A two-dimensional donor in a disc with a magnetic field and a Robin wall: local-energy bounds

In effective atomic units, H = ½(−i∇ + A)² − 1/r acts in the 2D continuum region r < 1.5, with ∂ψ/∂r = −½ψ at r = 1.5. The vector potential A_φ = r describes a uniform field B = 2. States go as e^(imφ). Bound E, the lowest level with m = −1, from both sides. Levels are counted within that sector.

Bounds are rounded outwards (lower ones down, upper ones up). Gaps come from the printed numbers.

Here ½(m/r + A_φ)² = 0.5/r² − 1 + ½r².

Put r = 1.5x and write the radial function as r f(x). On 0 < x < 1,
  Hf = [−16x f″ − 48f′ − (48 + 72x − 81x³)f]/(72x).
The boundary condition is f′(1) = −(7/4)f(1). If f > 0 inside, E lies between the extremes of the local energy e = Hf/f (Barta). For e to stay finite, f needs f′(0) = −f(0) (the cusp).

For f = a₀ + a₁x + a₂x² that means a₀ + a₁ = 0 and 7a₀ + 11a₁ + 15a₂ = 0, so f = 15 − 15x + 4x². Then e = (−872 + 888x + 927x² − 1215x³ + 324x⁴)/(1080 − 1080x + 288x²), which is least at x = 0 and greatest at x = 1, so −109/135 ≤ E ≤ 13/72.

Degree 3 allows:
  f = 19 − 19x + 4x³,
  f′ = −19 + 12x²,
  f″ = 24x,
  72x·Hf = −456x + 408x² + 1347x³ − 1827x⁴ + 324x⁶,
  e = (−152 + 136x + 449x² − 609x³ + 108x⁵)/(456 − 456x + 96x³).
Expand both polynomials in x^j(1 − x)^(5 − j):
j | numerator | denominator | ratio
0 | −152 | 456 | −0.333
1 | −624 | 1824 | −0.342
2 | −527 | 2736 | −0.193
3 | 34 | 1920 | 0.018
4 | −87 | 648 | −0.134
5 | −68 | 96 | −0.708
The denominators are positive, so f has no other zero and e is a weighted mean of the ratios. Rows 5 and 3, rounded outwards, prove −0.709 ≤ E ≤ 0.018. Subdivision sharpens that to −0.709 ≤ E ≤ −0.153, with e least at x = 1.

Degree 4 does better:
  f = 18 − 18x − x² + 7x³ − 2x⁴,
  f′ = −18 − 2x + 21x² − 8x³,
  f″ = −2 + 42x − 24x²,
  72x·Hf = −304x − 336x² + 1962x³ − 1866x⁴ + 63x⁵ + 567x⁶ − 162x⁷,
  e = (−304 − 336x + 1962x² − 1866x³ + 63x⁴ + 567x⁵ − 162x⁶)/(1296 − 1296x − 72x² + 504x³ − 144x⁴).
Expand both polynomials in x^j(1 − x)^(6 − j):
j | numerator | denominator | ratio
0 | −304 | 1296 | −0.235
1 | −2160 | 6480 | −0.333
2 | −4278 | 12888 | −0.332
3 | −3458 | 13176 | −0.262
4 | −1683 | 7416 | −0.227
5 | −561 | 2232 | −0.251
6 | −76 | 288 | −0.264
Rows 1 and 4, rounded outwards, prove −0.334 ≤ E ≤ −0.226. Subdivision sharpens that to −0.304 ≤ E ≤ −0.234, with e least near x = 0.30.

The next level in the sector is Δ ≈ 4.76 higher. Polynomials fitted to flatten e about a numerical solution's energy, checked exactly, give:
degree | lower | upper | gap/Δ | seconds
4 | −0.299 | −0.232 | 0.014 | 0.007
6 | −0.26764 | −0.26719 | 9.5e-5 | 0.01
8 | −0.267420 | −0.267390 | 6.3e-6 | 0.01
10 | −0.26740523 | −0.26740454 | 1.4e-7 | 0.02

At E ≈ −0.2674 the eigenfunction's series begins 1 − x − 0.0371x² + 0.227x³ + 0.188x⁴, and f/18 begins 1 − x − 0.0556x² + 0.389x³ − 0.111x⁴. The printed f of degree 4 has ⟨r⟩ ≈ 1.028, against 1.026 for the eigenfunction (both uncertified). Its bounds are 0.015 Δ apart, while its mean energy is only 1.1e-5 Δ above E (from unrounded values).

Local-energy bounds on the same level with ∂ψ/∂r = −σψ at r = 1.5:
σ | lower | upper
0 | −0.5866 | −0.5865
0.7 | −0.1645 | −0.1644
7 | 0.8146 | 0.8147
∞ (ψ = 0) | 1.1874 | 1.1875
The level crosses zero between σ = 0.7 and 7.